Bottom of the lowest band, from local energies, in a body-centred cubic lattice with space group Im3̄m

A particle in the infinite continuum has H = −∇² + V, where

V = 0.4 C₁ + 0.4 C₂
C₁ = cos(x + y) + cos(x − y) + cyclic
C₂ = cos 2x + cos 2y + cos 2z

Lengths are in units of a/2π and energies of (2πħ/a)²/2m, for a cube of side a. Reciprocal vectors G = (h, j, l) have integer entries with h + j + l even, and |G|² = h² + j² + l². Bound the least energy E₀, which is measured from V's mean. “+ cyclic” adds the two images, under x → y → z → x, of all the terms before it in its sum.

Bounds are rounded outwards (lower ones down, upper ones up). Percentages come from the printed numbers.

Term by term V ≥ −(0.4×6 + 0.4×3) = −3.6, and subdividing the cell proves V ≥ v = −1.21. To improve on E₀ ≥ −1.21, write H = (∇ + ∇S)†·(∇ + ∇S) + ε, with S real and periodic. Here ε = V + ∇²S − |∇S|² is the local energy of exp(−S). The first term is nonnegative and annihilates exp(−S), so min ε ≤ E₀ ≤ max ε (Barta).

Build S from C₁ and C₂. Each symmetrized wave C below has −∇²C = tC, so its coefficient in ∇Cᵢ·∇Cⱼ is that in CᵢCⱼ times (tᵢ + tⱼ − t)/2.

wave | t | size at most
C₁ | 2 | 6
C₂ | 4 | 3
C₃ = cos 2x cos y cos z + cyclic | 6 | 3
C₄ = cos(2x + 2y) + cos(2x − 2y) + cyclic | 8 | 6
C₅ = cos 3x cos y + cos 3x cos z + cyclic | 10 | 6
C₆ = cos 4x + cos 4y + cos 4z | 16 | 3

C₁² = 3 + 2 C₁ + 2 C₂ + 4 C₃ + (1/2) C₄, so |∇C₁|² = 6 + 2 C₁ − 4 C₃ − C₄
C₁C₂ = C₁ + 2 C₃ + C₅, so ∇C₁·∇C₂ = 2 C₁ − 2 C₅
C₂² = 3/2 + C₄ + (1/2) C₆, so |∇C₂|² = 6 − 2 C₆

For S = s₁C₁ + s₂C₂, ε has mean −6 s₁² − 6 s₂², and its terms include C₁ times 0.4 − 2 s₁ − 2 s₁² − 4 s₁s₂ and C₂ times 0.4 − 4 s₂.

The coefficients 0.2 and 0.1 would make ∇²S cancel V. Tuned for a term-by-term estimate, S = 0.15 C₁ + 0.1 C₂ gives
ε = −0.195 − 0.005 C₁ + 0.09 C₃ + 0.0225 C₄ + 0.06 C₅ + 0.02 C₆.
The waves add up to at most 0.8550 in size, so E₀ ≥ −1.050.

Tuned for the true minimum, S = 0.12 C₁ + 0.083 C₂ gives
ε = −0.127734 + 0.09136 C₁ + 0.068 C₂ + 0.0576 C₃ + 0.0144 C₄ + 0.03984 C₅ + 0.013778 C₆.
At (0, π, π/2), ε ≈ −0.252, and subdivision proves −0.254 ≤ ε ≤ 1.17 everywhere.

Since min ε is concave in S, it can be maximized numerically, and then proved by subdivision. The listed waves join S in order of their terms' sizes in the last ε above. The shortfall is measured from the upper end of −0.18324 ≤ E₀ ≤ −0.18323, which Ritz's method and a Schur complement give in 881 fully symmetric functions (the ground state is positive, so it has that symmetry).

waves in S | rounded coefficients of C₁, C₂ | E₀ ≥ | relative shortfall | time
C₁ and C₂ | 0.12, 0.084 | −0.253 | 38% | 0.9 s
+ C₃, C₅ | 0.13, 0.090 | −0.229 | 25% | 1.3 s
+ C₄, C₆ | 0.14, 0.094 | −0.1901 | 3.7% | 0.6 s
+ 6 more from the previous row's ε | 0.14, 0.096 | −0.1860 | 1.5% | 0.9 s

The dual of the first row minimizes the energy over densities subject only to the uncertainty relation ⟨−∇²⟩ ≥ ⟨C₁⟩²/⟨6 + 2 C₁ − 4 C₃ − C₄⟩ and those for other mixtures of C₁ and C₂. These means are uncertified:

mean of | relaxed density | ground state
C₁ | −0.55 | −0.55
C₂ | −0.43 | −0.20
−∇² | 0.14 | 0.11

Second-order perturbation theory gives −0.4²×3/2 − 0.4²×(3/2)/4 ≈ −0.3000, which is provably too low, by about 64% of |E₀|.